Two bosons and an impurity in a one-dimensional trap

Two identical bosons A of mass 1 and an atom B of mass 1 move on a continuous line, each in a harmonic trap with ħ = ω = 1. Pairs repel by gδ(x − x′), with g(AA) = 10 and g(AB) = 0.5. E is the second level of even parity of the internal motion, without the centre of mass's ½.

Bounds are rounded outwards (lower ones down, upper ones up). Gaps come from the printed numbers.

In mass-scaled coordinates this is a plane oscillator, where a pair of reduced mass μ makes a δ line of strength γ = g√μ: 10√(1/2) = 7.0711 for AA and 0.5√(1/2) = 0.35355 for AB. Each ordering fills a wedge of angle φ, with cos²φ = (1/2) × (1/2)/1² = 1/4 (60.00°) for AAB and cos²φ = (1/2) × (1/2)/1² = 1/4 (60.00°) for ABA. Free levels are 1, 3, 3, 5, 5, 5, 7, 7, …, and hard cores on all three pairs give 1 + 180°/60.00° in ABA, so 3 ≤ E ≤ 4.

In the free states with (2, 0) and (0, 2) quanta along and across AA, √π V = 7.0711 × [[1, 0], [0, 1/2]] + 2 × 0.35355 × [[11/32, 9/32], [9/32, 19/32]] ≈ [[7.314, 0.199], [0.199, 3.955]], with eigenvalues 3.943 and 7.326, so first order estimates 3 + 3.943/√π = 5.225, beyond even the hard-core value.

Weinstein weakens each line by letting it act on only n Hermite modes. With G their free resolvent, each negative eigenvalue of 1/γ + G(ε) is a level lifted above ε. Take ε = 3.1 and the mode exp(−x²/2), which leaves 2.6 for the motion across. On one line G = Γ(−1.05)/2Γ(−0.55) = −2.7452. Between lines √π G = Σⱼ C(2j, j) 4⁻ʲ cos²ʲφ/(2j + 1 − ε):
AA and AB: −1/2.1 − (1/8)/0.1 + (3/128)/1.9 + (5/1024)/3.9 + 0.00107/5.9 + …, so the whole series gives G = −0.9661
AB and the other AB: −1/2.1 − (1/8)/0.1 + (3/128)/1.9 + (5/1024)/3.9 + 0.00107/5.9 + …, so G = −0.9661.
On AA and the normalized sum of the AB modes (whose coupling to AA gains √2), 1/γ + G = [[0.1414 − 2.7452, −1.3663], [−1.3663, 2.8284 − 2.7452 − 0.9661]], with eigenvalues −3.36 and −0.129. Of three free levels under 3.1, one can stay, so E ≥ 3.1. At 3.15, [[−1.653, −1.025], [−1.025, 0.309]] lifts one of three, too few.

Rayleigh–Ritz with polynomials in each wedge's polar coordinates gives upper bounds. Gaps are relative to the shift from 3, about 0.829.
n | trial functions | lower | upper | gap | time
1 | hard cores | 3.10 | 4.00 | 109% | 70 ms
2 | 15 | 3.826 | 3.898 | 8.7% | 80 ms
4 | 45 | 3.82914 | 3.82930 | 0.019% | 90 ms
8 | 91 | 3.829255 | 3.829288 | 0.0040% | 0.13 s
16 | 191 | 3.8292784 | 3.8292879 | 0.0011% | 0.24 s
32 | 305 | 3.8292848 | 3.8292879 | 0.00037% | 0.54 s
So 3.8292848 ≤ E ≤ 3.8292879. Eight modes give 3.066 without AA (whose trial ⟨V⟩ is 0.158) and 3.777 without AB (whose trial ⟨V⟩ is 0.006).

The same methods enclose the other low levels of this symmetry.
level | free | bounds (lower at n = 8) | all cores hard
lowest | 1 | [2.13812, 2.13880] | 1 + 180°/60.00° ≈ 4.000 in AAB
third | 3 | [4.0568, 4.0585] | 3 + 180°/60.00° ≈ 6.000 in AAB
fourth | 5 | [5.78338, 5.78351] | 3 + 180°/60.00° ≈ 6.000 in ABA
fifth | 5 | [5.926291, 5.926293] | 1 + 360°/60.00° ≈ 7.000 in AAB
sixth | 5 | [5.9990, 6.0020] | 5 + 180°/60.00° ≈ 8.000 in AAB

Scaling all couplings:
g(AA), g(AB) | lower at n = 16 | upper
1, 0.05 | 3.2088976 | 3.2089009
5, 0.25 | 3.672626 | 3.672664
20, 1 | 3.9129852 | 3.9129867
100, 5 | 3.9823186 | 3.9823188